Glauber dynamics of the Ising ferromagnet in a field on the square lattice

Every site of the square lattice (each site has 4 neighbours) has a spin + or −. A configuration's weight has a factor 2 per bond with equal spins and 3 per +. At rate 1 each site is redrawn given the rest. Bound the generator's least nonzero decay rate Δ, for all large periodic systems whose sides are multiples of 6 cells.

All bounds and ranges are rounded outwards (lower limits down, upper ones up). The percentage width comes from the printed bounds.

Dobrushin's bound. A one-site difference between two coupled copies heals at rate 1. It spreads to a neighbour no faster than its influence, the total variation by which it changes that neighbour's law. So Δ ≥ 1 − Σ influence. Throughout, outside neighbours are treated as independent, even if shared or adjacent, which only adds cases. A site's law, as one neighbour (the partner) changes, with one row for each value of its odds:
other neighbours | odds +:− without the partner | P(+) if the partner is +, − | influence
+++ | 24:1 | 48/49, 12/13 | 36/637
++− | 6:1 | 12/13, 3/4 | 9/52
+−− | 3:2 | 3/4, 3/7 | 9/28
−−− | 3:8 | 3/7, 3/19 | 36/133
Here 1 − (4·9/28) is −2/7, so it fails.

Pairs. Minus the generator is a sum H of projectors hₓ = 1 − (conditional average over site x), which commute unless adjacent, so H² ≥ H + Σ{h,h′} over bonds. Also {h,h′} ≥ −c(h + h′), with c the two sites' maximal correlation given the rest. The largest distinct values:
their odds without each other | joint weights | c²
3:2, 3:2 | [[9,3], [3,4]] | 27²/(12·7·12·7) = 81/784
So the largest c equals the largest influence, and this gains nothing on Dobrushin.

Clusters. A semidefinite program shares the products in H² among the bonds and the connected sets of k sites, so that each set's Σb{h,h′} + Σah is ≥ 0 for every boundary. Then Δ ≥ 1 − Σa, summed over the sets that contain a site.
k | shapes | boundary cases | Δ ≥ (each a constant) | Δ ≥ (each a depends on the neighbours) | unknowns in the latter | seconds
2 | 1 | 10 | fails (≈ −0.29) | fails (≈ −0.013) | 8 | 0.02
3 | 1 | 40 | fails (≈ −0.24) | 0.0628 | 27 | 0.08
4 | 3 | 149 | fails (≈ −0.15) | 0.160 | 61 | 1
5 | 4 | 663 | fails (≈ −0.065) | 0.256 | 153 | 26
Without the positive products of non-neighbours, k = 5 gives 0.0390.

Upper bound. Δ ≤ ⟨H²⟩/⟨H⟩ for any test function. Take Σεₓuₓ, with u = 1, −1 on +, − and ε of one sign. With dₓ = hₓuₓ, the ratio is 1 + 2Σ_bonds Re(ε*ε′)⟨dd′⟩/Σ_sites |ε|²⟨d²⟩. Each average lies between its extremes over all boundary conditions of a surrounding patch:
patch | ⟨d²⟩ | ⟨dd′⟩ | Δ ≤
8 sites (0.01 s) | 0.1 to 0.517 | −0.145 to −0.006 | 0.954
10 sites (0.02 s) | 0.101 to 0.382 | −0.0921 to −0.0067 | 0.930
14 sites (0.02 s) | 0.102 to 0.269 | −0.0404 to −0.0069 | 0.898
20 sites (0.5 s) | 0.103 to 0.148 | −0.0192 to −0.007 | 0.811
Per cell, the last is 1 + (−4·0.007)/(0.148). So 0.256 ≤ Δ ≤ 0.811, a width of 68% of the upper bound.